Klein–Gordon levels of a spinless particle in a hollow Gaussian well, from both sides

In the continuum in three dimensions (ħ = c = 1, unit mass), (E − V)²ψ = (1 − ∇²)ψ with V = −0.3r²e^(−0.08r²). Bound the lowest positive E for ℓ = 3 and ℓ = 4. Errors are relative to the binding energy 1 − E.

Bounds are rounded outwards (lower ones down, upper ones up). Errors come from the printed numbers.

In each sector, and for any φ(r), completing a square gives 1 − ∇² ≥ M = 1 + φ′ + (2ℓ + 2)φ/r − φ². A solution needs (E − V)² ≥ M somewhere, and V ≤ 0, so E ≥ inf L with L = V + √M. From above, a trial energy E < 1 is at or above the level once ⟨(E − V)²⟩ ≥ 1 + ⟨p²⟩ in some state, so any reduced radial function u gives E ≤ ⟨V⟩ + √(1 + ⟨p²⟩ − ⟨V²⟩ + ⟨V⟩²). From a simple start, and with coefficients from convex optimization, each step adds the term that does best and can be rounded and proved in interval arithmetic, with near ties going to the shorter formula. A few of the others, picked by rank, are compared with it, using unrounded and uncertified optima. The tables give L at a few radii, the lower bound's error, and the time to round and prove it. Errors are measured from the middle of a validated node count's interval.

Take ℓ = 3.
1. With φ = 0.9, M = 7.2/r + 0.19 and L ≥ 0.075, tightest at r ≈ 3.9.
2. Adding r e^(−r) removes 23% of the error. That gain would be 51% as large with r/(25 + r²) and 6.9% with 1/(0.2 + r). With φ = 0.99 − 2.9r e^(−r), M = 7.92/r + 0.0199 − 26.1e^(−r) + 8.642r e^(−r) − 8.41r²e^(−2r) and L ≥ 0.115, tightest at r ≈ 3.9.
3. Adding r/√(4 + r²) removes 58% of the error. That gain would be 76% as large with r/(0.04 + r²) and 37% with r/(1 + r²). With φ = 24 − 26r e^(−r) − 23.65r/√(4 + r²), M = 192/r − 575 − 212.85/√(4 + r²) + 1135.2r/√(4 + r²) − 559.3225r²/(4 + r²) + 23.65r²/(4 + r²)^(3/2) − 234e^(−r) + 1274r e^(−r) − 1229.8r²e^(−r)/√(4 + r²) − 676r²e^(−2r) and L ≥ 0.195, tightest at r ≈ 4.3.
4. Adding e^(−0.5r) removes 77% of the error. That gain would be 78% as large with r e^(−0.5r) and 28% with r/(0.25 + r²). With φ = 48 − 15r e^(−r) − 47.37r/√(4 + r²) − 26.31e^(−0.5r), φ′ + 8φ/r = 384/r + 15(r − 9)e^(−r) − 189.48(9 + 2r²)/(4 + r²)^(3/2) + 13.155(r − 16)e^(−0.5r)/r and L ≥ 0.239, tightest at r ≈ 2.8 and 4.3.
A node count gives 0.2519 < E < 0.2520.
step | L(2) | L(3.3) | L(4) | L(4.9) | L(6) | error | time
1 | 1.075 | 0.173 | 0.076 | 0.233 | 0.573 | 24% | 20 ms
2 | 0.602 | 0.177 | 0.118 | 0.266 | 0.578 | 18% | 90 ms
3 | 0.242 | 0.266 | 0.204 | 0.237 | 0.458 | 7.6% | 0.1 s
4 | 0.533 | 0.248 | 0.242 | 0.249 | 0.285 | 1.7% | 0.2 s
u = r⁴ e^(−r) has ⟨p²⟩ = 1, ⟨V⟩ ≈ −1.0252 and ⟨V²⟩ ≈ 1.1850, so the root is about 1.3660 and E ≤ 0.341 (12%). u = r⁴ e^(−0.12r²) has ⟨p²⟩ ≈ 1.0800, ⟨V⟩ ≈ −1.1560 and ⟨V²⟩ ≈ 1.3976, so the root is about 1.4208 and E ≤ 0.265 (1.7%). The Schrödinger level, near 0.3693 with its rest mass, is too high by about 16%.

Take ℓ = 4.
1. With φ = 0.97, M = 9.7/r + 0.0591 and L ≥ 0.241, tightest at r ≈ 4.0 and ∞.
2. Adding r/(25 + r²) removes 22% of the error. That gain would be 97% as large with r e^(−0.2r). The constant drops out. With φ = 12r/(25 + r²), M = 1 + 132/(25 + r²) − 168r²/(25 + r²)² and L ≥ 0.279, tightest at r ≈ 4.2.
A node count gives 0.41619 < E < 0.41620.
step | L(3) | L(3.5) | L(4.2) | L(5.1) | L(6) | error | time
1 | 0.500 | 0.303 | 0.249 | 0.426 | 0.688 | 30% | 20 ms
2 | 0.576 | 0.370 | 0.280 | 0.407 | 0.634 | 24% | 40 ms
u = r⁵ e^(−1.2r) has ⟨p²⟩ = 1.44, ⟨V⟩ ≈ −1.0325 and ⟨V²⟩ ≈ 1.1931, so the root is about 1.5208 and E ≤ 0.489 (12%). u = r⁵ e^(−0.137r²) has ⟨p²⟩ ≈ 1.50700, ⟨V⟩ ≈ −1.13918 and ⟨V²⟩ ≈ 1.36136, so the root is about 1.56313 and E ≤ 0.4240 (1.3%).

Without the node counts, the best bounds above put the step from one of these levels to the next between 0.01 and 0.19.